A strict-correlation bound on the ground state of two electrons hopping on 5 sites of a triangular lattice

A finite lattice model has two spin-polarized electrons, at most one per site. Along two unit vectors at 60°, the sites are A (0,0), B (2,0), C (0,1), D (1,1), E (2,1):

  A   B
   C D E

The Coulomb pair energy 120/r is rounded to w = 120, 69, 60, 45 at squared distances r² = 1, 3, 4, 7. With n_i counting the particles on site i, the Hamiltonian is Ĥ = T + W, where W is the total repulsion and T hops with amplitude −t = −10 along the bonds AC, BD, BE, CD, DE. E₀ is its lowest eigenvalue.

Bounds are rounded outwards (lower ones down, upper ones up). Gaps come from the printed numbers.

The pair energies are
   B   C   D   E
A 60 120  69  45
B     69 120 120
C        120  60
D            120

Upper bounds. Without hopping, the best configuration (list of occupied sites) is AE, with repulsion 45, so E₀ ≤ 45. A trial vector from diagonalizing 10 states gives E₀ ≤ 29.64, with ⟨n⟩ = A 0.80, B 0.23, C 0.20, D 0.12, E 0.65. Gaps are relative to the 15.36 that hopping gains.

Lower bounds. For any potential u, Ĥ = (T + Σ u_i n_i) + (W − Σ u_i n_i). The first part describes free fermions, and is at least the sum of its lowest filled levels, which are rounded down here. The second is classical, and is at least its minimum over the 10 configurations.
1. Take u = 0. The filled levels sum to −22.15 − 10.00 = −32.15. The classical minimum is 45, at AE. So E₀ ≥ 12.85 (gap 109%).
2. Take the mean field of the trial occupations, Σ_{j≠i} w_ij ⟨n_j⟩, rounded and shifted: u = (0, 79, 90, 110, 15). The filled levels sum to −1.11 + 12.11 = 11.00. The classical minimum is 69 − 169 = −100, at BC. So E₀ ≥ −89.00 (gap 772%).
3. Maximize over u, which is Kohn–Sham theory with the strictly correlated functional, and round: u = (0, 14, 13, 27, 3). The filled levels sum to −9.62 − 5.05 = −14.67. The classical minimum is 69 − 27 = 42, at AD (tied with AE and BC). So E₀ ≥ 27.33 (gap 15%).

Before u is rounded, mixtures of the free ground states and of the classical minima share one density, A 0.74, B 0.26, C 0.26, D 0.16, E 0.59 (uncertified; rounding makes them total 2.01). The determinant of the filled levels is itself a trial state, with energy at most 31.3. The gap of 2.31 has two sources: the trial vector lies 0.74 above step 3's sum of levels and 1.57 above its classical minimum. Eight of the vector's likeliest configurations are
configuration | repulsion W | Σu | W − Σu above its minimum | probability
AE | 45 | 3 | 0 | 0.519
AB | 60 | 14 | 4 | 0.177
CE | 60 | 16 | 2 | 0.131
AD | 69 | 27 | 0 | 0.105
BC | 69 | 27 | 0 | 0.054
CD | 120 | 40 | 38 | 0.010
DE | 120 | 30 | 48 | 0.0019
AC | 120 | 13 | 65 | 0.0013

Changing the hopping, with u optimized anew and each gap relative to that hopping's gain:
t | E₀ ≥, with u = 0 | E₀ ≥, best u | E₀ ≤ | gap
2 | 38.5 | 44.128 | 44.268 | 19%
8 | 19.2 | 32.69 | 34.42 | 16%
10 | 12.8 | 27.33 | 29.64 | 15%
20 | −19.3 | −2.20 | 2.10 | 10%
80 | −212.2 | −191.82 | −184.97 | 3.0%
200 | −597.9 | −576.52 | −569.11 | 1.2%